A particle in a convex hexagon

The vertices are A(0, 0), B(9, 3), C(7, 7), D(5, 8), E(1, 9) and F(0, 8). Bound the lowest eigenvalue λ of the continuum −∇² with hard walls.

Bounds are rounded outwards (lower ones down, upper ones up), and mean energies are rounded up. Gaps and errors come from the printed bounds.

Each side has a linear function d that vanishes on it, and a point's distance from it is d/|∇d|.

side | function | length | value at (4, 5) | length/distance
AB | d₁ = 3y − x | 3√10 | 11 | 30/11
BC | d₂ = 21 − 2x − y | 2√5 | 8 | 5/4
CD | d₃ = 21 − x − 2y | √5 | 7 | 5/7
DE | d₄ = 37 − x − 4y | √17 | 13 | 17/13
EF | d₅ = x + 8 − y | √2 | 7 | 2/7
FA | d₆ = x | 8 | 4 | 2

The area is S = 54, the perimeter P = 29.7324, and the last column adds up to Q = 8.2850. As 4d₁ + 3d₄ + 7d₆ = 111, the inradius is R ≤ 111/(4√10 + 3√17 + 7) ≤ 3.467. With j = 2.4048255… the first zero of J₀, the classical inequalities for convex regions give:

name | inequality | bound
Hersch | λ ≥ (π/2R)² | 0.2052
Makai | λ ≥ (πP/4S)² | 0.1870
Faber–Krahn | λ ≥ πj²/S | 0.3364
Pólya–Szegő | λ ≤ j²Q/2S | 0.4437
Pólya | λ ≤ (πP/2S)² | 0.7481

Next, |∇ψ|² = (2/21)(∂xψ − 3∂yψ)² + (1/3)(∂xψ)² + (1/7)(2∂xψ + ∂yψ)². The longest chords in these directions are (13/5)×(1, −3) (between E and (18/5, 6/5)), 9×(1, 0) (between B and (0, 3)) and (21/5)×(2, 1) (between A and (42/5, 21/5)). On a chord t×v, the squared derivative along v costs at least π²/t², so λ ≥ π²(50/3549 + 1/243 + 25/3087) ≥ 0.2595.

Barta's bound is the infimum of −∇²φ/φ for a positive φ. With φ = d₁ d₂^0.5 d₃^0.1 d₄^0.8 d₆ that ratio is

1.25/d₂² + 0.45/d₃² + 2.72/d₄² + 1/(d₁d₂) + 1/(d₁d₃) + 17.6/(d₁d₄) + 2/(d₁d₆) − 0.4/(d₂d₃) − 4.8/(d₂d₄) + 2/(d₂d₆) − 1.44/(d₃d₄) + 0.2/(d₃d₆) + 1.6/(d₄d₆).

Exact Bernstein coefficients on 20 triangles show it to be at least 0.267. At (3.7, 5), where d = (11.3, 8.6, 7.3, 13.3, 6.7, 3.7), it is 0.2677. This bound is below Faber–Krahn's.

Crouzeix–Raviart elements prove λ₂ ≥ 0.866, so Temple's bound is mean − variance/(0.866 − mean). The trial states are d₁d₂d₃d₄d₅d₆ times a polynomial. The mean energy and variance below belong to the polynomial that is best for Temple, and Rayleigh's upper bound has its own.

degree | terms | mean | variance | Temple | Rayleigh | gap/Rayleigh | time
0 | 1 | 0.6424 | 0.447 | no bound | 0.6424 | – | 6 ms
1 | 3 | 0.47041 | 0.06603 | 0.3034 | 0.4517 | 33% | 10 ms
2 | 6 | 0.4657 | 0.05039 | 0.3398 | 0.4135 | 18% | 9 ms
4 | 15 | 0.4913 | 0.05374 | 0.3478 | 0.3916 | 11% | 20 ms
6 | 28 | 0.48815 | 0.05224 | 0.3498 | 0.3843 | 9.0% | 40 ms
8 | 45 | 0.48432 | 0.05062 | 0.3516 | 0.3814 | 7.8% | 40 ms

Lehmann–Goerisch with 831 quintic finite-element functions gives 0.3789473 ≤ λ ≤ 0.3789475. Measured from the latter, Temple's error at degree 8 is about 11 times Rayleigh's. At D, with 167.5°, ψ grows as r^1.07, but these polynomials as r².